Gap of a valence-bond solid of spins 3/2 and 1

An infinite chain repeats the sites A, B, C, D, E, F, of spins 3/2, 1, 1, 3/2, 3/2, 3/2. H = Σhᵢ has P(5/2) on AB, 3P(2) on BC, P(5/2) on CD, P(2) + P(3) on DE, P(3) on EF and P(2) + 3P(3) on FA, where P(J) projects two neighbours on total spin J. Bound the bulk gap Δ.

All bounds are rounded outwards (lower ones down, upper ones up). The percentage width comes from the printed bounds, as does the percentage after “at least”, which is rounded down.

The ground state Ω has n = 1, 1, 1, 2, 1, 2 spin-½ singlets on AB, BC, CD, DE, EF, FA, which caps J at 3/2, 1, 3/2, 1, 2, 1, and is unique by the AKLT argument. With x = Sᵢ·Sᵢ₊₁:
AB, CD: J = 1/2, 3/2, 5/2 has x = −5/2, −1, 3/2, so h = (2x + 5)(x + 1)/20
BC: J = 0, 1, 2 has x = −2, −1, 1, so h = (x + 2)(x + 1)/2
DE: J = 0, 1, 2, 3 has x = −15/4, −11/4, −3/4, 9/4, so h = −(4x + 15)(4x + 11)(x − 3)/360
EF: J = 0, 1, 2, 3 has x = −15/4, −11/4, −3/4, 9/4, so h = (4x + 15)(4x + 11)(4x + 3)/5760
FA: J = 0, 1, 2, 3 has x = −15/4, −11/4, −3/4, 9/4, so h = −(4x + 15)(4x + 11)(4x − 27)/2880

Upper bounds. The single mode ΣuᵢSᵢᶻΩ is orthogonal to Ω. Sᵢᶻ raises a bond's total spin J by at most 1, so the bond costs K|uᵢ − uᵢ₊₁|², with K the product of the top J's probability, the mean squared matrix element and the first penalty. Correlations are ⟨SᵢᶻSⱼᶻ⟩ = (Sᵢ+1)(Sⱼ+1)/3 times −n/(n+2) for each bond between.
bond | J: probability | squared element | K | −n/(n+2)
AB | 1/2: 4/9, 3/2: 5/9 | 3/2 → 5/2: 3/10 | 1/6 | −1/3
BC | 0: 1/3, 1: 2/3 | 1 → 2: 5/18 | 5/9 | −1/3
CD | 1/2: 4/9, 3/2: 5/9 | 3/2 → 5/2: 3/10 | 1/6 | −1/3
DE | 0: 3/8, 1: 5/8 | 1 → 2: 2/3 | 5/12 | −1/2
EF | 0: 1/6, 1: 5/12, 2: 5/12 | 2 → 3: 7/20 | 7/48 | −1/3
FA | 0: 3/8, 1: 5/8 | 1 → 2: 2/3 | 5/12 | −1/2
For uᵢ = (−1)ⁱ a cell has energy 269/36 and squared norm 19606/969, so Δ ≤ 0.370. Multiplying uᵢ by 3, 1, 1, 3, 4, 4 on A, B, C, D, E, F changes these to 1039/18 and 9169/51, so Δ ≤ 0.322. Optimizing a plane wave that alters Ω's matrix-product tensors on 1, 2, 3, 4 sites (18, 66, 202, 684 parameters, 2 s) gives Δ ≤ 0.298, 0.2715, 0.2701, 0.26988 at a phase per cell of 0. On 3 sites, waves with Sᶻ = 0, 1, 2 give 0.2701, 0.2701, 0.675.

On three sites the penalized spins of the two bonds overlap by 6j symbols. The lowest sectors of h₁ + h₂ with several states in which both bonds can be penalized:
sites | total spin | bond spins | overlaps | least nonzero level
ABC | 3/2 | 5/2 × 2 | [[√5/10]] | 20E² − 80E + 57 = 0, E = (20 − √115)/10
ABC | 5/2 | 5/2 × 2 | [[√30/10]] | 10E² − 40E + 21 = 0, E = (20 − √190)/10
CDE | 1 | 5/2 × 2 | [[√5/10]] | 20E² − 40E + 19 = 0, E = (10 − √5)/10
CDE | 2 | 5/2 × 2,3 | [[√35/10,√2/10]] | (E − 1)(100E² − 200E + 63) = 0, E = (10 − √37)/10
CDE | 3 | 5/2 × 2,3 | [[2√5/5,√5/5]] | 1
DEF | 3/2 | 2,3 × 3 | [[√35/20], [1/20]] | 7/10
DEF | 5/2 | 2,3 × 3 | [[√10/5], [1/5]] | (E − 1)(25E² − 50E + 14) = 0, E = (5 − √11)/5
DEF | 7/2 | 2,3 × 3 | [[√3/2], [1/2]] | 1
EFA | 3/2 | 3 × 2,3 | [[√35/20,1/20]] | 200E³ − 1000E² + 1381E − 546 = 0, E = 0.7026
EFA | 5/2 | 3 × 2,3 | [[√10/5,1/5]] | 25E³ − 125E² + 162E − 42 = 0, E = 0.3445
EFA | 7/2 | 3 × 2,3 | [[√3/2,1/2]] | 2E² − 10E + 11 = 0, E = (5 − √3)/2
FAB | 1 | 2 × 5/2 | [[√5/10]] | 20E² − 40E + 19 = 0, E = (10 − √5)/10
FAB | 2 | 2,3 × 5/2 | [[√35/10], [√2/10]] | 100E³ − 500E² + 659E − 189 = 0, E = 0.3968
FAB | 3 | 2,3 × 5/2 | [[2√5/5], [√5/5]] | 5E² − 25E + 28 = 0, E = (25 − √65)/10
BCD has the same least levels as ABC.
Over all sectors, listed or not, the nonzero levels are at least 0.6215 on ABC and BCD; 0.3917 on CDE; 0.3366 on DEF; 0.3445 on EFA; 0.3967 on FAB. As H² ≥ Σ(hᵢ + hᵢ₊₁)² − Σhᵢ², and h² is at most its largest weight times h, H² ≥ γH holds with γ, set by FA, equal to 0.3445 + 0.3967 − 3, which is not positive.

Lower bounds. Let εₘ be the least nonzero level of m consecutive terms with open ends. Terms more than 1 apart commute, so their products are ≥ 0, and ‖h‖ ≤ 3. Squaring the block and adding its translates, as Knabe did, then gives Δ ≥ (mεₘ − 3)/(m − 1), which no length below makes positive. More flexibly, a semidefinite program makes Σᵢⱼhᵢhⱼ/(m − |i − j|) − γΣhᵢ/m + Y⊗1 − 1⊗Y ≥ 0 on the block, where Y acts on the excited states of m − 1 terms, within each total spin. Over all translates Y cancels and only distant products are missing, so H² ≥ γH and Δ ≥ γ.
m | largest matrix | εₘ ≥ | its total spin and sites | unknowns in Y | γ | seconds
2 | 4 | 0.3366 | 5/2, DEF | 8 | fails (≈ −0.25) | 0.06
3 | 11 | 0.3187 | 1, DEFA | 76 | 0.202 | 0.3
4 | 30 | 0.2902 | 2, CDEFA | 695 | 0.2632 | 0.7
5 | 81 | 0.2778 | 2, CDEFAB | 6494 | 0.26887 | 53
6 | 276 | 0.2804 | 2, CDEFABC | – | not run | 1

What mattered at m = 4. Each version of that inequality is limited by a worst block state (uncertified), whose products at distance 0, 1, … add up to about the best γ, in units of its energy. With Y = 0 it has 15, 31, 37, 17% of its energy on successive terms, whereas Y forces equal shares, on average over where the block starts.
version | % of its energy in the leading parts of h | products by distance | γ
Y = 0 | EF(3): 37, DE(2): 30, FA(2): 17, CD(5/2): 15, the rest: 1 | 1.0058, −1.0114, 0.0987, 0.0012 | 0.0942
no products beyond distance 1 | EF(3): 30, FA(2): 21, DE(2): 21, AB(5/2): 12, the rest: 16 | 1.0723, −1.0165 | 0.0557
full | EF(3): 30, FA(2): 22, DE(2): 22, CD(5/2): 12, the rest: 14 | 1.044, −0.867, 0.084, 0.002 | 0.2632

So 0.26887 ≤ Δ ≤ 0.26988, a width of 0.37% of the upper bound. The bound from the best explicit u above is too high by at least 19%.